Casimir bounds for Cr₉ as a ring of 9 with third-neighbour bonds

All 9 sites are Cr³⁺ (s = 3/2). H = Σ J Sᵢ·Sⱼ over 18 bonds (model values, cm⁻¹):
J = 20 on 1–2, 1–9, 2–3, 3–4, 4–5, 5–6, 6–7, 7–8, 8–9
J = 12 on 1–4, 1–7, 2–5, 2–8, 3–6, 3–9, 4–7, 5–8, 6–9
Bound E₀, the lowest of its 262,144 energies, by splitting H into solvable pieces.

Bounds are rounded outwards (lower ones down, upper ones up). Gaps, the slack and its shares come from the printed numbers.

If H is a sum of pieces, E₀ is at least the sum of their lowest eigenvalues. S(A) sums the spins on the sites A, so S(A)² = Σ s(s+1) + 2Σ Sᵢ·Sⱼ. Two such spins of sizes a and b, coupled to c (written a ⊗ b → c), have S(A)·S(B) = [c(c+1) − a(a+1) − b(b+1)]/2. Images are under the 18 symmetries generated by (2 9)(3 8)(4 7)(5 6) and (1 2 3 4 5 6 7 8 9).

Minimizing each bond, E₀ ≥ −9×20×(3/2)×(3/2 + 1) − 9×12×(3/2)×(3/2 + 1) = −1080. That would need S₁·S(2,4,7,9) = −4×3.75 = −15, below its minimum −10.5.

A star is a site with some of its neighbours. A linear program shares the couplings among stars:
  6 S₁·S(2,4,7,9) ≥ −6×(3/2)×(6 + 1) = −63 [9 images]
  4 S₁·S(2,9) ≥ −4×(3/2)×(3 + 1) = −24 [9 images]
Pairs in several pieces get their full J: 2×6 + 2×4 = 20 on 1–2; 2×6 = 12 on 1–4 (and pairs equivalent by symmetry). So E₀ ≥ −9×63 − 9×24 = −783. No weights do better: ⟨Sᵢ·Sⱼ⟩ = −3 on 1–2, 1–9, 2–3, 3–4, 4–5, 5–6, 6–7, 7–8, 8–9; −2.25 on 1–4, 1–7, 2–5, 2–8, 3–6, 3–9, 4–7, 5–8, 6–9 obeys all such inequalities at this energy. But it makes S(1,4,7)² = 11.25 + 2×(−3×2.25) = −2.25, below its minimum 0.75.

Adding triangles:
  10 S₁·S(2,9) ≥ −10×(3/2)×(3 + 1) = −60 [9 images]
  6 S(1,4,7)² ≥ 6×(1/2)×(3/2) = 4.5; likewise S(2,5,8)² and S(3,6,9)²
Pairs in several pieces get their full J: 2×10 = 20 on 1–2 (and pairs equivalent by symmetry). Subtract the squares' s(s+1) terms, 54×3.75 = 202.5. So E₀ ≥ −9×60 + 3×4.5 − 202.5 = −729. Bicliques such as S(1,3)·S(2,4,9) gain nothing.

S(A)², S(B)² and S(A)·S(B) commute, so mixed pieces are solvable too, bonded or not:
  3.15 S(1…9)² ≥ 3.15×(1/2)×(3/2) = 2.3625
  −2.8 S₁·S(3…8) + 1.15 S(3…8)² is least at 3/2 ⊗ 1 → 5/2: −2.8×1.5 + 1.15×2 = −1.9 [9 images]
  −5.35 S₁·S(3,5,6,8) + 1.1 S(3,5,6,8)² is least at 3/2 ⊗ 3 → 9/2: −5.35×4.5 + 1.1×12 = −10.875 [9 images]
  −1.8 S₁·S(3,8) + 0.45 S(3,8)² is least at 3/2 ⊗ 3 → 9/2: −1.8×4.5 + 0.45×12 = −2.7 [9 images]
Pairs in several pieces get their full J: 6.3 + 5×2.3 + 2.2 = 20 on 1–2; 6.3 + 4×2.3 + 2×2.2 − 2×1.8 − 2×2.8 − 2×5.35 = 0 on 1–3; 6.3 + 3×2.3 + 2×2.2 − 2×2.8 = 12 on 1–4; 6.3 + 3×2.3 + 2.2 + 0.9 − 2×2.8 − 2×5.35 = 0 on 1–5 (and pairs equivalent by symmetry). Subtract the squares' s(s+1) terms, 138.15×3.75 = 518.0625. So E₀ ≥ 2.3625 − 9×1.9 − 9×10.875 − 9×2.7 − 518.0625 = −654.975.

Any state's mean energy bounds E₀ from above. A collinear state with 2, 4, 6, 8 down frustrates 1–7, 1–9, 2–8, 3–9 and gives −8×45 − 6×27 + 3×27 + 45 = −396. In a coupled state Sᵢ acts as gᵢS(A) (projection theorem), with g = 1 at first. Joining A to B adds the energy K times the product S(A)·S(B), where K = Σ J gᵢgⱼ over the bonds between them:
  Align S(1,3) to 3: g = 1/2.
  Align S(4,6) to 3: g = 1/2.
  Align S(7,9) to 3: g = 1/2.
  S(4,6) with S₅, 3 ⊗ 3/2 → 3/2: product (3.75 − 12 − 3.75)/2 = −6, K = 2×20×(1/2) = 20, energy −120; g scales by (12 − 6)/3.75 = 8/5 and −3/5.
  S(7,9) with S₈, 3 ⊗ 3/2 → 3/2: product (3.75 − 12 − 3.75)/2 = −6, K = 2×20×(1/2) = 20, energy −120; g scales by (12 − 6)/3.75 = 8/5 and −3/5.
  S(4,5,6) with S(7,8,9), 3/2 ⊗ 3/2 → 2: product (6 − 3.75 − 3.75)/2 = −0.75, K = 2×12×(4/5)×(4/5) + 12×(−3/5)×(−3/5) + 20×(4/5)×(4/5) = 32.48, energy −24.36; g scales by 1/2 and 1/2.
  S₂ with S(4…9), 3/2 ⊗ 2 → 7/2: product (15.75 − 3.75 − 6)/2 = 3, K = 2×12×(−3/10) = −7.2, energy −21.6; g scales by (3.75 + 3)/15.75 = 3/7 and 4/7.
  S(1,3) with S(2,4…9), 3 ⊗ 7/2 → 1/2: product (0.75 − 12 − 15.75)/2 = −13.5, K = 2×20×(3/7)×(1/2) + 4×12×(8/35)×(1/2) + 2×20×(8/35)×(1/2) = 652/35, energy −8802/35.
So E₀ ≤ −2×120 − 24.36 − 21.6 − 8802/35 < −537.44, with S = 1/2.

method | certified E₀ | relative gap to −615.59
18 bonds | ≥ −1080.00 | 75%
+ 99 stars | ≥ −783.00 | 27%
+ 3 triangles | ≥ −729.00 | 18%
+ 27 bicliques | ≥ −729.00 | 18%
28 pieces as above | ≥ −654.98 | 6.4%
best mixed pieces found (<0.1 s) | ≥ −653.15 | 6.1%
SDP, ⟨O†O⟩ ≥ 0 for O linear in the spins (4 moments, <0.1 s) | ≥ −836.80 | 36%
SDP, O quadratic (54 moments, <0.1 s) | ≥ −631.15 | 2.5%
collinear | ≤ −396.00 | 36%
coupled | ≤ −537.44 | 13%
matrix-product state (80 multiplets kept, S = 1/2, 1 s) | ≤ −615.59 | 0

Uncertified ⟨Sᵢ·Sⱼ⟩, averaged over images, in the matrix-product state (coupled state in brackets): −2.66 (−2.37) on 1–2, −1.26 (−1.02) on 1–4. The last split's slack, −615.59 + 654.975 = 39.385, divides among its pieces by how far their means in that state (from unrounded correlations) exceed their minima:
piece | mean | minimum | share with images
−2.8 S₁·S(3…8) + 1.15 S(3…8)² | 0.26 | −1.9 | 49%
−5.35 S₁·S(3,5,6,8) + 1.1 S(3,5,6,8)² | −8.94 | −10.875 | 44%
−1.8 S₁·S(3,8) + 0.45 S(3,8)² | −2.42 | −2.7 | 6%
3.15 S(1…9)² | 2.3625 | 2.3625 | 0%
Rounding makes the shares total 99%.